Weighted Anderson clusters for a spin-½ Heisenberg branched chain with five sites and one pendant spin per cell

Each cell n ∈ ℤ has spins aₙ, bₙ, cₙ, dₙ and fₙ of length ½ (ħ = 1), and

H = Σₙ [aₙ·bₙ + aₙ·cₙ + cₙ·aₙ₊₁ + bₙ·dₙ + dₙ·fₙ].

Bound the ground-state energy per cell, e, by sharing each coupling among its copies in a finite cluster, equally and then optimally.

Gaps and percentage ranges come from the printed, rounded bounds, and the ranges are rounded outwards (lower ends down, upper ends up).

If the translates of K add up to H, then e is at least K's lowest level. All bounds are verified and rounded outwards. On the consecutive sites a₁, b₁, c₁, d₁, f₁, a₂ (written a₁…a₂), equal shares give

K = a₁·b₁ + a₁·c₁ + c₁·a₂ + b₁·d₁ + d₁·f₁.

The sectors of K begin at −2.494 for total spin 0 (5 multiplets), −2.002 for 1 (9), −0.616 for 2 (5) and 1.25 for 3 (1). The lowest is a root of 256λ⁴ + 768λ³ + 96λ² − 592λ − 63. So e ≥ −2.494.

On a₁…b₂, equal shares give

K = (1/2) (a₁·b₁ + a₂·b₂) + a₁·c₁ + c₁·a₂ + b₁·d₁ + d₁·f₁.

The sectors of K begin at −2.356 for total spin ½ (14 multiplets), −1.899 for 3/2 (14), −0.399 for 5/2 (6) and 1.25 for 7/2 (1). So e ≥ −2.356.

The lowest multiplet has ⟨a₁·b₁⟩ = −0.31 and ⟨a₂·b₂⟩ = −0.54. To first order, moving part of a positive coupling to a copy with a higher mean raises the level. Optimizing and rounding gives

K = 0.6 a₁·b₁ + 0.4 a₂·b₂ + a₁·c₁ + c₁·a₂ + b₁·d₁ + d₁·f₁.

The sectors of K begin at −2.3442 for total spin ½, −1.908 for 3/2, −0.425 for 5/2 and 1.25 for 7/2. So e ≥ −2.345.

Matrix-product states of bond dimension χ give e ≤ −1.878 (χ = 2), −2.102 (χ = 4), −2.121 (χ = 8) and −2.122 (χ = 16 to 48). For 14 of the 34 clusters tried, picked by their results, the table has the lower bound with equal shares, that level's total spin, and the bound with optimized shares. A gap is the distance to −2.122 as a fraction of |e| ≈ 2.122.

cluster | spins | states | equal shares | total spin | gap | optimized | gap | time
a₁…a₂ | 6 | 64 | −2.494 | 0 | 18% | −2.494 | 18% | 0.01 s
b₁…c₂ | 7 | 128 | −2.25 | degenerate | 6.0% | −2.25 | 6.0% | 0.01 s
a₁…c₂ | 8 | 256 | −2.248 | 1 | 5.9% | −2.227 | 4.9% | 0.04 s
b₁…d₂ | 8 | 256 | −2.331 | degenerate | 9.8% | −2.247 | 5.9% | 0.04 s
c₁…f₂ | 8 | 256 | −2.325 | 1 | 9.6% | −2.188 | 3.1% | 0.03 s
d₁…a₃ | 8 | 256 | −2.553 | 0 | 20% | −2.494 | 18% | 0.04 s
f₁…b₃ | 8 | 256 | −2.356 | degenerate | 11% | −2.345 | 11% | 0.02 s
c₁…a₃ | 9 | 512 | −2.354 | ½ | 11% | −2.187 | 3.1% | 0.05 s
a₁…f₂ | 10 | 1024 | −2.242 | 1 | 5.7% | −2.181 | 2.8% | 0.1 s
c₁…c₃ | 11 | 2048 | −2.335 | 3/2 | 10% | −2.161 | 1.8% | 0.2 s
c₁…d₃ | 12 | 4096 | −2.365 | 1 | 11% | −2.161 | 1.8% | 0.3 s
c₁…f₃ | 13 | 8192 | −2.235 | 3/2 | 5.3% | −2.149 | 1.3% | 0.6 s
c₁…a₄ | 14 | 16384 | −2.269 | 1 | 6.9% | −2.148 | 1.2% | 2 s
b₁…f₃ | 14 | 16384 | −2.172 | degenerate | 2.4% | −2.149 | 1.3% | 1 s

So −2.148 ≤ e ≤ −2.122. The lower bound comes from the row c₁…a₄, whose shares are listed below. Optimized, c₁…c₃ already beats the −2.172 of 14 spins with equal shares. The cluster d₁…a₃, which cuts c₁·a₂, b₁·d₁ on the left and a₃·b₃, a₃·c₃ on the right, leaves an optimized gap of 0.372, which is 5.6 times the 0.066 of c₁…f₂, which cuts a₁·c₁, b₁·d₁ on the left and c₂·a₃ on the right. On c₁…c₃ optimizing gains 0.174. With the rest kept equal, reweighting aₙ·bₙ alone recovers 14% of the unrounded gain; aₙ·cₙ alone, 0.8%; cₙ·aₙ₊₁ alone, 12%; dₙ·fₙ alone, 87% (separate gains need not add up).

On c₁…a₄, the rounded shares below, listed from left to right, prove e ≥ −2.148. At the optimum, some state of the lowest level gives all copies of a term one mean. The means are uncertified.

term | copies' means at equal shares | new shares | common mean at the optimum | trial state
aₙ·bₙ | −0.34, −0.45 | 0.49, 0.51 | −0.375 | −0.395
aₙ·cₙ | −0.46, −0.35 | 0.58, 0.42 | −0.406 | −0.381
cₙ·aₙ₊₁ | −0.37, −0.28, −0.61 | 0.39, 0.59, 0.02 | −0.399 | −0.381
bₙ·dₙ | −0.49, −0.42 | 0.49, 0.51 | −0.377 | −0.368
dₙ·fₙ | −0.75, −0.47, −0.55 | 0, 0.49, 0.51 | −0.590 | −0.598

The classical energy is −1.25, so fluctuations deepen it by 69.7 to 71.9%. Linear spin-wave theory gives −2.0584, above [−2.148, −2.122].

With coupling J on dₙ·fₙ, the cluster a₁…b₂ has these rounded best shares. The upper bounds use χ ≤ 16.

J | equal-share bound | shares of aₙ·bₙ | e ≥ | e ≤
0.25 | −2.084 | 0.75, 0.25 | −1.996 | −1.786
0.5 | −2.137 | 0.75, 0.25 | −2.087 | −1.865
1.5 | −2.663 | 0.55, 0.45 | −2.660 | −2.443
2 | −3.003 | 0.53, 0.47 | −3.002 | −2.789